Concavity in a coupling for two electrons on a triangle with three tails

The bonds ⟨ij⟩ are 1–2, 1–3, 1–4, 2–3, 2–5, 3–6. An up and a down electron hop with amplitude −t, and have energy U on the same site and V on bonded sites. Bound the lowest eigenvalue E(U) over the whole range given, and at its midpoint the ground-state mean O of dH/dU, which is the projector on sharing a site.
  (a) t = 1 on 1–2, 1–3, 2–3 and 2 elsewhere; V = 1; −3 ≤ U ≤ −1
  (b) t = 3 on 1–2, 1–3, 2–3 and 1 elsewhere; V = −1; 0 ≤ U ≤ 6
  (c) t = 2 on 1–2, 1–3, 2–3 and 1 elsewhere; V = −1; −6 ≤ U ≤ −2
  (d) t = 1; V = 0; −11 ≤ U ≤ −5

Bounds are rounded outwards (lower ones down, upper ones up). Percentages come from the rounded numbers as printed.

(a) Let ψ depend on the particles' sites, in the order named. No off-diagonal element is positive, so by Perron–Frobenius some ground state is nonnegative and has every symmetry. Up to the site permutations (1 2 3)(4 5 6) and (1 2)(4 5), and exchanging the electrons, the amplitudes (with their weights) are ψ₁ on [1,1] (3), ψ₂ on [1,2] (6), ψ₃ on [1,4] (6), ψ₄ on [1,5] (12), ψ₅ on [4,4] (3), ψ₆ on [4,5] (6). The weight w counts the configurations that share an amplitude. H is symmetric for the squared norm Σ wψ², and ⟨H⟩ = Σ wψ(Hψ)/Σ wψ². On the amplitudes, H acts as
  (Hψ)₁ = Uψ₁ − 4ψ₂ − 4ψ₃
  (Hψ)₂ = −2ψ₁ − ψ₂ − 4ψ₄
  (Hψ)₃ = −2ψ₁ + ψ₃ − 2ψ₄ − 2ψ₅
  (Hψ)₄ = −2ψ₂ − ψ₃ − ψ₄ − 2ψ₆
  (Hψ)₅ = −4ψ₃ + Uψ₅
  (Hψ)₆ = −4ψ₄

For any positive ψ, the lowest level is a weighted average of the entry-by-entry ratios Hψ/ψ, as the overlap of ψ with that nonnegative ground state shows. So the least ratio is a lower bound (Barta). Barta's bound at the two ends:
  at U = −3, ψ = (9, 5, 4, 3, 4, 2) gives Hψ = (−63, −35, −28, −21, −28, −12) and E ≥ −7
  at U = −1, ψ = (47, 37, 25, 25, 19, 16) gives Hψ = (−295, −231, −157, −156, −119, −100) and E ≥ −6.28
A minimum of linear functions is concave, so in between E lies above the chord through these bounds: E ≥ −5.92 + 0.36U.

The trial state (12, 8, 6, 5, 5, 3) gives
  E ≤ [−2016 − 2496 − 1368 − 1980 − 360 − 360 + (432 + 75)U]/(432 + 384 + 216 + 300 + 75 + 54) = (−8580 + 507U)/1461,
so −6.640 ≤ E(−2) ≤ −6.56. The midpoint's ground state is a trial state at both ends, so E(midpoint ± s) ≤ E(midpoint) ± sO. Thus (−6.28 + 6.56) ≤ O ≤ (−6.56 + 7), or 0.280 ≤ O ≤ 0.440. Numerically (uncertified) E(−2) ≈ −6.568 and O ≈ 0.355, so the range is 45% of |O|.

(b) Now
  (Hψ)₁ = Uψ₁ − 12ψ₂ − 2ψ₃
  (Hψ)₂ = −6ψ₁ − 7ψ₂ − 2ψ₄
  (Hψ)₃ = −ψ₁ − ψ₃ − 6ψ₄ − ψ₅
  (Hψ)₄ = −ψ₂ − 3ψ₃ − 3ψ₄ − ψ₆
  (Hψ)₅ = −2ψ₃ + Uψ₅
  (Hψ)₆ = −2ψ₄

Barta's bound at the two ends:
  at U = 0, ψ = (55, 58, 10, 9, 2, 2) gives Hψ = (−716, −754, −121, −117, −20, −18) and E ≥ −716/55 ≥ −13.02
  at U = 6, ψ = (19, 27, 5, 5, 1, 1) gives Hψ = (−220, −313, −55, −58, −4, −10) and E ≥ −58/5 = −11.6
The chord gives E ≥ −13.02 + 0.236U, with its left end kept and its slope rounded down.

The trial state (5, 6, 1, 1, 0, 0) gives
  E ≤ [−1110 − 2664 − 72 − 144 + (75)U]/(75 + 216 + 6 + 12) = (−3990 + 75U)/309,
so −12.312 ≤ E(3) ≤ −12.18. The ends then give (−11.6 + 12.18)/3 ≤ O ≤ (−12.18 + 13.02)/3, or 0.193 ≤ O ≤ 0.280. Numerically E(3) ≈ −12.196 and O ≈ 0.233, so the range is 37% of |O|.

(c) Now
  (Hψ)₁ = Uψ₁ − 8ψ₂ − 2ψ₃
  (Hψ)₂ = −4ψ₁ − 5ψ₂ − 2ψ₄
  (Hψ)₃ = −ψ₁ − ψ₃ − 4ψ₄ − ψ₅
  (Hψ)₄ = −ψ₂ − 2ψ₃ − 2ψ₄ − ψ₆
  (Hψ)₅ = −2ψ₃ + Uψ₅
  (Hψ)₆ = −2ψ₄

Barta's bound at the two ends:
  at U = −6, ψ = (57, 37, 8, 6, 3, 2) gives Hψ = (−654, −425, −92, −67, −34, −12) and E ≥ −23/2 = −11.5
  at U = −2, ψ = (60, 55, 13, 11, 4, 3) gives Hψ = (−586, −537, −121, −106, −34, −22) and E ≥ −293/30 ≥ −9.77
The chord gives E ≥ −8.905 + 0.4325U.

The trial state (14, 11, 2, 2, 1, 0) gives
  E ≤ [−3864 − 7590 − 300 − 456 − 12 + (588 + 3)U]/(588 + 726 + 24 + 48 + 3) = (−12222 + 591U)/1389,
so −10.635 ≤ E(−4) ≤ −10.5. The ends then give (−9.77 + 10.5)/2 ≤ O ≤ (−10.5 + 11.5)/2, or 0.365 ≤ O ≤ 0.500. Numerically E(−4) ≈ −10.517 and O ≈ 0.431, so the range is 31% of |O|.

(d) Now
  (Hψ)₁ = Uψ₁ − 4ψ₂ − 2ψ₃
  (Hψ)₂ = −2ψ₁ − 2ψ₂ − 2ψ₄
  (Hψ)₃ = −ψ₁ − 2ψ₄ − ψ₅
  (Hψ)₄ = −ψ₂ − ψ₃ − ψ₄ − ψ₆
  (Hψ)₅ = −2ψ₃ + Uψ₅
  (Hψ)₆ = −2ψ₄

Barta's bound at the two ends:
  at U = −11, ψ = (53, 11, 6, 2, 12, 1) gives Hψ = (−639, −132, −69, −20, −144, −4) and E ≥ −639/53 ≥ −12.06
  at U = −5, ψ = (53, 23, 11, 6, 11, 2) gives Hψ = (−379, −164, −76, −42, −77, −12) and E ≥ −379/53 ≥ −7.16
The chord gives E ≥ −3.084 + 0.816U, with its left end kept and its slope rounded down.

The trial state (14, 4, 2, 1, 3, 0) gives
  E ≤ [−840 − 912 − 228 − 84 − 36 + (588 + 27)U]/(588 + 96 + 24 + 12 + 27) = (−2100 + 615U)/747,
so −9.612 ≤ E(−8) ≤ −9.39. The ends then give (−7.16 + 9.39)/3 ≤ O ≤ (−9.39 + 12.06)/3, or 0.743 ≤ O ≤ 0.890. Numerically E(−8) ≈ −9.411 and O ≈ 0.832, so the range is 18% of |O|.